Two-sided bounds on the ionization energies of HMgCl

HMgCl is linear, in the order H–Mg–Cl along z. It has Mg–H = 1.68 Å and Mg–Cl = 2.21 Å. Ĥ is the Coulomb Hamiltonian of 10 electrons (20 more are frozen) in 9 orbitals: 7σ² 8σ² 3π⁴ 9σ² of Hartree–Fock (RHF) in cc-pVDZ, and the 4 virtual combinations closest to the ANO-RCC-MB space. Its rounded integrals define a finite-basis problem, not the continuum one. Energies are in eV, with totals counted from E(RHF) = −659.760 Eh. The Fock levels are 7σ −28.09 (89% on Cl), 8σ −13.09 (83% on Cl), 3π −11.81 (96% on Cl), 9σ −11.21 (54% on H), 4π 2.20 (96% on Mg), 10σ 3.33 (76% on Mg) and 11σ 11.35 (64% on Mg). Percentages are uncertified weights of orbitals on atoms and, below, of vectors in excitations i → a of the RHF determinant (only the largest are listed).

ψ is the lowest of 1436 ¹A₁ states (in C₂v). Bound the vertical ionization energies I₁ ≤ I₂ ≤ …, counted within each symmetry, to ²A₁ and ²B₂ states of HMgCl⁺ in the same orbitals, with trial spaces of up to n + 1 holes and n particles (1h, 2h1p, …) and sharp floors under higher levels. Bounds are rounded outwards. Widths are taken from the printed bounds; other table entries, intermediate steps and diagnostics use unrounded values.

As exceptions, the intervals for I + ε and comparisons between bounds come from the printed numbers. In the tables, the Ritz value θ₁ is an upper bound, and so is rounded up.

A converged Temple bound fixes ψ's energy at −0.6161. Counted from there, Ritz values θ_j are upper bounds on I_j. Let W be the Gram matrix of their residuals, with W₁₁ = σ₁². Let β_m be level m + 1, rounded down after an untimed diagonalization and proved by a Cholesky factorization, so that I_(m+1) ≥ β_m. If θ_m < β_m, the eigenvalues of the m×m matrix θ_j δ_jk − W_jk/√((β_m − θ_j)(β_m − θ_k)) are lower bounds on I₁ to I_m (Lehmann; Temple for m = 1).

²A₁ has 2308 states, beginning with 91% 9σ hole, 92% 8σ hole and 85% 3π 9σ → 4π, and β₁ = 12.48 and β₂ = 16.90. The bare 9σ hole has θ = 11.214 + 0.616, and 68% of its variance is from 2h1p terms; its largest part is 26% 9σ² → 11σ. At 2h1p, θ₁ = 10.832, θ₂ = 12.961, W₁₁ = 8.270, W₂₂ = 11.05 and |W₁₂| = 0.9339. Temple gives I₁ ≥ 10.832 − 8.270/(12.48 − 10.832) ≈ 5.81. For m = 2 the diagonal is 10.832 − 8.270/6.068 = 9.47 and 12.961 − 11.05/3.939 = 10.16, and the coupling 0.9339/√(6.068×3.939) = 0.191, so I₁ ≥ 9.41 and I₂ ≥ 10.20.
space | size | ms | θ₁ | σ₁ | I₁ ≥ (m = 1) | I₁ ≥ (m = 2) | I₂ without β₁
1h | 3 | 15 | 11.83 | 4.48 | −19.05 | 5.25 | [8.12, 13.71]
2h1p | 37 | 15 | 10.84 | 2.88 | 5.81 | 9.41 | [10.20, 12.97]
3h2p | 229 | 19 | 10.55 | 1.07 | 9.95 | 10.36 | [12.24, 12.51]
4h3p | 767 | 83 | 10.5222 | 0.221 | 10.4971 | 10.5144 | [12.469, 12.482]
5h4p | 1541 | 530 | 10.5215 | 0.0853 | 10.5177 | 10.5203 | [12.4798, 12.4813]
6h5p | 2079 | 1400 | 10.5214 | 0.0174 | 10.5212 | 10.5213 | [12.4811, 12.4812]
At 1h, m = 2 is 4.7 times as tight as Temple.

²B₂ has 2200 states, beginning with 92% 3π hole, 85% 3π 9σ → 10σ, 68% 3π 9σ → 10σ and 56% 8σ 9σ → 4π, and β₁ = 16.00, β₂ = 17.95 and β₃ = 18.20. The bare 3π hole has θ = 11.806 + 0.616, and 51% of its variance is from 2h1p terms; its largest part is 18% 3π² → 4π. At 2h1p, Temple gives I₁ ≥ 11.659 − 3.411²/(16.00 − 11.659) ≈ 8.97.
space | size | ms | θ₁ | σ₁ | I₁ ≥ (m = 1) | I₁ ≥ (m = 2) | I₁ ≥ (m = 3)
1h | 1 | 4 | 12.43 | 5.40 | 4.26 | – | –
2h1p | 26 | 13 | 11.66 | 3.41 | 8.97 | −3.33 | –
3h2p | 200 | 17 | 11.18 | 1.18 | 10.89 | 10.97 | 10.74
4h3p | 725 | 66 | 11.152 | 0.265 | 11.136 | 11.140 | 11.141
5h4p | 1475 | 450 | 11.1503 | 0.0925 | 11.1485 | 11.1490 | 11.1490
6h5p | 2000 | 1100 | 11.1502 | 0.0141 | 11.1501 | 11.1501 | 11.1501
At 4h3p, m = 3 is 1.5 times as tight as Temple. At 2h1p, m = 2 is 5.6 times looser than Temple.

The best bounds, including those from β, compare with Koopmans' theorem (ε is the Fock level, as rounded) as follows, for the distinct tabulated levels enclosed to within 2 eV:
state | largest part | I | width/I | Koopmans' −ε | I + ε
1 ²A₁ | 91% 9σ hole | [10.5213, 10.5214] | 0.00095% | 11.21 | [−0.6887, −0.6886]
1 ²B₂ | 92% 3π hole | [11.1501, 11.1502] | 0.00090% | 11.81 | [−0.6599, −0.6598]
2 ²A₁ | 92% 8σ hole | [12.4811, 12.4812] | 0.00080% | 13.09 | [−0.6089, −0.6088]